H₄³⁺ as a chain with a short middle bond: a lower bound from the local energy, built term by term

An electron moves around these fixed nuclei, with positions (x, y, z) in bohr:
  1: charge 1 at (0, 0, −2.88)
  2: charge 1 at (0, 0, −0.8)
  3: charge 1 at (0, 0, 0.8)
  4: charge 1 at (0, 0, 2.88)
E is the ground-state energy. In atomic units, without the constant repulsion between the nuclei, H = −∇²/2 + V, where V is the sum over the nuclei of −(charge)/(distance from the nucleus). Write Δ for ∇².
A variational calculation with many Gaussians gives E ≈ −1.9504 (computed). The task is to prove a lower bound without a basis set.

Terms that are alike share a coefficient, and are written as sums:
  Σ_A is over nuclei 1 and 4
  Σ_B is over nuclei 2 and 3
  Σ_K is over the pair (2, 3), 1.6 apart
  Σ_L is over the pairs (1, 2) and (4, 3), 2.1 apart
Inside a sum, a is the electron's distance from the first nucleus and b from the second. So |∇a| = 1 and Δa = 2/a, and c = ∇a·∇b is the cosine of the angle between the directions to the two nuclei. Also r² = x² + y² + z².

The local energy of φ = exp(−S) is
  W = Hφ/φ = V + ΔS/2 − |∇S|²/2.
For any state ψ, integration by parts gives ⟨ψ|H − W|ψ⟩ = ∫|∇ψ − ψ∇φ/φ|²/2 ≥ 0, so E ≥ inf W (Barta's inequality). Here S must be finite inside the region. It may have cusps, but no kink across a surface, which would add a delta function to W. W is concave in the coefficients of S, so optimizing them is a convex problem with one constraint for each configuration, and only a few constraints are active. Adding a multiple of f to S changes W at the rate Δf/2 − ∇S·∇f. It can raise the best bound by at most its coefficient times the sum of these rates, weighted by the active constraints' Lagrange multipliers. Limits are for ε → 0⁺. Where W diverges, the constraint is that its leading coefficient is not negative, and the rates are those of that coefficient. The rates use the printed coefficients. Multipliers and optimized values are only computed. The multipliers add up to 1, apart from those where W diverges, and negligible ones are left out. “Proved” means that W ≥ the bound was verified for all configurations by interval arithmetic on boxes, with 1/r as a coordinate far away, and with each pole bounded through its coefficient. Proved bounds are rounded down, and the gaps and their percentages come from the bounds and E as printed.

Start with S = α Σ_A(a) + β Σ_B(a), a product of orbitals on all the nuclei. W's poles at the nuclei must not be negative, so α ≥ 1 and β ≥ 1. But far away all the ∇a are parallel, so |∇S|² tends to at least 16, and the best bound is only −8. S needs each cusp only near its own nucleus.

Each new term comes from a scan of simple ones, with additive constants sized from the variational calculation. Every candidate in turn is added, with all the coefficients roughly optimized, and one is picked by how close its bound comes to the computed E, with a penalty for a long formula. The other candidates shown are sampled afterwards, favouring those that gain, but leaving out any that beat it or nearly tie. Pairs of the candidates shown are tried too, though some may be skipped. A pair is kept only if it looks clearly better than those tried that include the term picked and have no tiny coefficient. The search also tries dropping a term that it added earlier, or changing any additive constant in it. These tries are reported only when they are adopted.

Round 1. About 100 candidates are tried for a term γf, including these:
  f = Σ_L((a − b)⁴), Δf = Σ_L(8(a − b)³/a − 8(a − b)³/b + 24(1 − c)(a − b)²).
  f = Σ_L(1/(a + b)), Δf = Σ_L(−2/(a(a + b)²) − 2/(b(a + b)²) + 4(1 + c)/(a + b)³).
  f = Σ_L(a/(a + b)), Δf = Σ_L(2/(a(a + b)) − 2(2 + c)/(a + b)² − 2a/(b(a + b)²) + 4a(1 + c)/(a + b)³).
  f = ln(0.7 Σ_A(exp(−1.2a)) + Σ_B(exp(−1.2a))).
  f = Σ_A(ln(3 + a²)), Δf = Σ_A(6/(3 + a²) − 4a²/(3 + a²)²).
  f = Σ_A(1/(0.3 + a²)), Δf = Σ_A(8a²/(0.3 + a²)³ − 6/(0.3 + a²)²).
With all the coefficients optimized again:
  f | best γ | bound
  Σ_L((a − b)⁴) | −0.014 | −3.48
  Σ_L(1/(a + b)) | −5.6 | −3.90
  Σ_L(a/(a + b)) | no gain (meaning under about 1% of what is left to gain)
  ln(0.7 Σ_A(exp(−1.2a)) + Σ_B(exp(−1.2a))) | −0.83 | −2.00
  Σ_A(ln(3 + a²)) | no gain
  Σ_A(1/(0.3 + a²)) | no gain
Keep ln(0.7 Σ_A(exp(−1.2a)) + Σ_B(exp(−1.2a))), so that S = α Σ_A(a) + β Σ_B(a) + γ ln(0.7 Σ_A(exp(−1.2a)) + Σ_B(exp(−1.2a))).
With γ = −0.83, β = 0.2 and α = 0.16, E ≥ −2.003 is proved, which leaves a gap of 0.053 to the computed E.
At the optimum, the active constraints are:
  (1) (0.7, 0, 0), 1.1 from nuclei 2 and 3: multiplier 0.79
  (2) (0, 0, 3.34), 0.46 from nucleus 4: multiplier 0.18
  (3) (0, 0, 1.3), 0.50 from nucleus 3: multiplier 0.03

Round 2. About 90 candidates are tried for a term δf, including these:
  f = Σ_L((a − b)⁴).
  f = Σ_K((a − b)⁴), Δf = Σ_K(8(a − b)³/a − 8(a − b)³/b + 24(1 − c)(a − b)²).
  f = z²/(1 + r²)², Δf = 2/(1 + r²)² − 28z²/(1 + r²)³ + 24r²z²/(1 + r²)⁴.
  f = Σ_A(√(3 + a²)), Δf = Σ_A(3/√(3 + a²) − a²/((3 + a²)√(3 + a²))).
With all the coefficients optimized again:
  f | rates at (1), (2), (3) | weighted sum | best δ | bound
  Σ_L((a − b)⁴) | −0.90, −67, 24 | −12 | −0.00019 | −1.999
  Σ_K((a − b)⁴) | 0, −2.5, −25 | −1.2 | −0.0037 | −1.999
  z²/(1 + r²)² | 0.45, 0.053, −0.32 | 0.36 | 0.078 | −1.987
  Σ_A(√(3 + a²)) | 0.26, −1.1, 0.50 | 0.022 | 0.13 | −1.998
Keep z²/(1 + r²)², so that S = α Σ_A(a) + β Σ_B(a) + γ ln(0.7 Σ_A(exp(−1.2a)) + Σ_B(exp(−1.2a))) + δz²/(1 + r²)².
With δ = 0.08, γ = −0.862, β = 0.17 and α = 0.2, E ≥ −1.989 is proved, which leaves a gap of 0.039.
At the optimum, the active constraints are:
  (1) (1, 0, 0), 1.3 from nuclei 2 and 3: multiplier 0.59
  (2) (0.4, 0, 1), 0.45 from nucleus 3: multiplier 0.36
  (3) (0, 0, 3.8), 0.92 from nucleus 4: multiplier 0.05

Round 3. About 90 candidates are tried for a term ηf, including these:
  f = ln(1.5 Σ_A(exp(−1.2a)) + Σ_B(exp(−1.2a))).
  f = 1/(1 + r²), Δf = 8r²/(1 + r²)³ − 6/(1 + r²)².
  f = Σ_A(√(3 + a²)).
  f = √(3 + r²), Δf = 3/√(3 + r²) − r²/((3 + r²)√(3 + r²)).
With all the coefficients optimized again:
  f | rates at (1), (2), (3) | weighted sum | best η | bound
  ln(1.5 Σ_A(exp(−1.2a)) + Σ_B(exp(−1.2a))) | 0.50, −0.67, 0.88 | 0.098 | 0.26 | −1.977
  1/(1 + r²) | 0.33, 0.27, 0.060 | 0.29 | 0.018 | −1.984
  Σ_A(√(3 + a²)) | −0.026, 0.36, −1.7 | 0.029 | 0.15 | −1.984
  √(3 + r²) | 0.10, 0.15, −1.4 | 0.043 | 0.14 | −1.983
Keep ln(1.5 Σ_A(exp(−1.2a)) + Σ_B(exp(−1.2a))), so that S = α Σ_A(a) + β Σ_B(a) + γ ln(0.7 Σ_A(exp(−1.2a)) + Σ_B(exp(−1.2a))) + δz²/(1 + r²)² + η ln(1.5 Σ_A(exp(−1.2a)) + Σ_B(exp(−1.2a))).
With η = 0.26, δ = 0.08, γ = −1.12, β = 0.158 and α = 0.205, E ≥ −1.978 is proved, which leaves a gap of 0.028.
At the optimum, the active constraints are:
  (1) (0.55, 0, 0.43), 0.66 from nucleus 3: multiplier 0.55
  (2) (0.56, 0, 1.48), 0.88 from nucleus 3: multiplier 0.3
  (3) (0, 0, 3.7), 0.82 from nucleus 4: multiplier 0.15

Round 4. About 80 candidates are tried for a term ζf, including these:
  f = Σ_A(√(3 + a²)).
  f = Σ_A(√(1 + a²)), Δf = Σ_A(3/√(1 + a²) − a²/((1 + a²)√(1 + a²))).
  f = Σ_B(ln(3 + a²)), Δf = Σ_B(6/(3 + a²) − 4a²/(3 + a²)²).
  f = Σ_A(ln(3 + a²)).
With all the coefficients optimized again:
  f | rates at (1), (2), (3) | weighted sum | best ζ | bound
  Σ_A(√(3 + a²)) | 0.363, 0.247, −1.56 | 0.040 | 0.10 | −1.9740
  Σ_A(√(1 + a²)) | 0.35, 0.37, −1.7 | 0.049 | 0.11 | −1.9721
  Σ_B(ln(3 + a²)) | 0.75, −0.17, −1.4 | 0.15 | 0.043 | −1.9720
  Σ_A(ln(3 + a²)) | 0.085, 0.37, −0.54 | 0.077 | 0.12 | −1.9705
Keep Σ_A(ln(3 + a²)), so that S = α Σ_A(a) + β Σ_B(a) + γ ln(0.7 Σ_A(exp(−1.2a)) + Σ_B(exp(−1.2a))) + δz²/(1 + r²)² + η ln(1.5 Σ_A(exp(−1.2a)) + Σ_B(exp(−1.2a))) + ζ Σ_A(ln(3 + a²)).
With ζ = 0.12, η = 0.4, δ = 0.08, γ = −1.223, β = 0.17 and α = 0.164, E ≥ −1.972 is proved, which leaves a gap of 0.022.
At the optimum, the active constraints are:
  (1) (0.48, 0, 0.5), 0.57 from nucleus 3: multiplier 0.44
  (2) (1.05, 0, 0), 1.3 from nuclei 2 and 3: multiplier 0.26
  (3) (1, 0, 1.6), 1.3 from nucleus 3: multiplier 0.22
  (4) (0, 0, 3.24), 0.36 from nucleus 4: multiplier 0.05
  (5) (0, 0, 3.5), 0.62 from nucleus 4: multiplier 0.03

Round 5. About 80 candidates are tried for a term κf, including these:
  f = Σ_L(ln(a + b)), Δf = Σ_L(2/(a(a + b)) + 2/(b(a + b)) − 2(1 + c)/(a + b)²).
  f = Σ_K(ln(a² + b²)), Δf = Σ_K(12/(a² + b²) − 4a²/(a² + b²)² − 4b²/(a² + b²)² − 8abc/(a² + b²)²).
  f = z²/(3 + r²)², Δf = 2/(3 + r²)² − 28z²/(3 + r²)³ + 24r²z²/(3 + r²)⁴.
  f = Σ_B(ln(3 + a²)).
With all the coefficients optimized again:
  f | rates at (1), (2), (3), (4), (5) | weighted sum | best κ | bound
  Σ_L(ln(a + b)) | 0.23, −0.31, −0.33, −0.66, −0.93 | −0.11 | −0.024 | −1.9682
  Σ_K(ln(a² + b²)) | 1.15, −0.439, −0.708, −0.898, −0.855 | 0.17 | 0.0050 | −1.9699
  z²/(3 + r²)² | 0.024, 0.059, −0.017, 0.019, 0.021 | 0.024 | 0.24 | −1.9677
  Σ_B(ln(3 + a²)) | 0.85, −0.099, −0.58, −1.4, −1.4 | 0.11 | 0.014 | −1.9694
Keep z²/(3 + r²)², so that S = α Σ_A(a) + β Σ_B(a) + γ ln(0.7 Σ_A(exp(−1.2a)) + Σ_B(exp(−1.2a))) + δz²/(1 + r²)² + η ln(1.5 Σ_A(exp(−1.2a)) + Σ_B(exp(−1.2a))) + ζ Σ_A(ln(3 + a²)) + κz²/(3 + r²)².
With κ = 0.3, ζ = 0.17, η = 0.4, δ = 0.035, γ = −1.227, β = 0.16 and α = 0.156, E ≥ −1.9683 is proved, which leaves a gap of 0.018.
At the optimum, the active constraints are:
  (1) (1.06, 0, 1.5), 1.3 from nucleus 3: multiplier 0.47
  (2) (0.63, 0, 0.54), 0.68 from nucleus 3: multiplier 0.44
  (3) (0.9, 0, 0), 1.2 from nuclei 2 and 3: multiplier 0.07
  (4) (0, 0, 0.87), 0.070 from nucleus 3: multiplier 0.02
  (5) (ε, 0, 2.88), on nucleus 4: εW → α − 1.06γ − 1.13η − 1 (to three digits), multiplier 0.0041

Round 6. About 70 candidates are tried for a term νf, including these:
  f = Σ_A(1/(1 + a²)), Δf = Σ_A(8a²/(1 + a²)³ − 6/(1 + a²)²).
  f = Σ_K(ln(0.3 + ab)), Δf = Σ_K(2a/(b(0.3 + ab)) + 2b/(a(0.3 + ab)) + 2c/(0.3 + ab) − a²/(0.3 + ab)² − b²/(0.3 + ab)² − 2abc/(0.3 + ab)²).
  f = Σ_K((a − b)⁴).
  f = Σ_L(ab/(a + b)), Δf = Σ_L(2a/(b(a + b)) + 2b/(a(a + b)) + 2c/(a + b) − 2a(2 + c)/(a + b)² − 2b(2 + c)/(a + b)² + 4ab(1 + c)/(a + b)³).
  f = Σ_L((a − b)³), Δf = Σ_L(−6a²/b + 30a + 6b²/a − 30b − 12ac + 12bc).
  f = Σ_K(ln(a² + b²)).
With all the coefficients optimized again:
  f | rates at (1), (2), (3), (4), (5) | weighted sum | best ν | bound
  Σ_A(1/(1 + a²)) | 0.058, 0.046, 0.051, −0.15, 0 | 0.048 | 0.084 | −1.9645
  Σ_K(ln(0.3 + ab)) | −0.90, −0.12, −0.46, 46, 0 | 0.41 | 0.0028 | −1.9669
  Σ_K((a − b)⁴) | 1.6, 6.6, 0, −220, 0 | −0.74 | −0.00027 | −1.9675
  Σ_L(ab/(a + b)) | −0.618, 0.218, −0.112, 11.3, 1.00 | 0.028 | 0.038 | −1.9671
  Σ_L((a − b)³) | 3.33, 0.119, 3.08, −108, 13.0 | −0.27 | no gain
  Σ_K(ln(a² + b²)) | −0.74, 0.41, −0.076, −0.19, 0 | −0.18 | −0.0048 | −1.9670
Keep Σ_A(1/(1 + a²)), so that S = α Σ_A(a) + β Σ_B(a) + γ ln(0.7 Σ_A(exp(−1.2a)) + Σ_B(exp(−1.2a))) + δz²/(1 + r²)² + η ln(1.5 Σ_A(exp(−1.2a)) + Σ_B(exp(−1.2a))) + ζ Σ_A(ln(3 + a²)) + κz²/(3 + r²)² + ν Σ_A(1/(1 + a²)).
With ν = 0.08, κ = 0.4, ζ = 0.16, η = 0.4, δ = 0.026, γ = −1.244, β = 0.143 and α = 0.185, E ≥ −1.965 is proved, which leaves a gap of 0.015.

In all, S = 0.185 Σ_A(a) + 0.143 Σ_B(a) − 1.244 ln(0.7 Σ_A(exp(−1.2a)) + Σ_B(exp(−1.2a))) + 0.026z²/(1 + r²)² + 0.4 ln(1.5 Σ_A(exp(−1.2a)) + Σ_B(exp(−1.2a))) + 0.16 Σ_A(ln(3 + a²)) + 0.4z²/(3 + r²)² + 0.08 Σ_A(1/(1 + a²))
gives E ≥ −1.965. The gap is 0.75% of the binding energy, −E.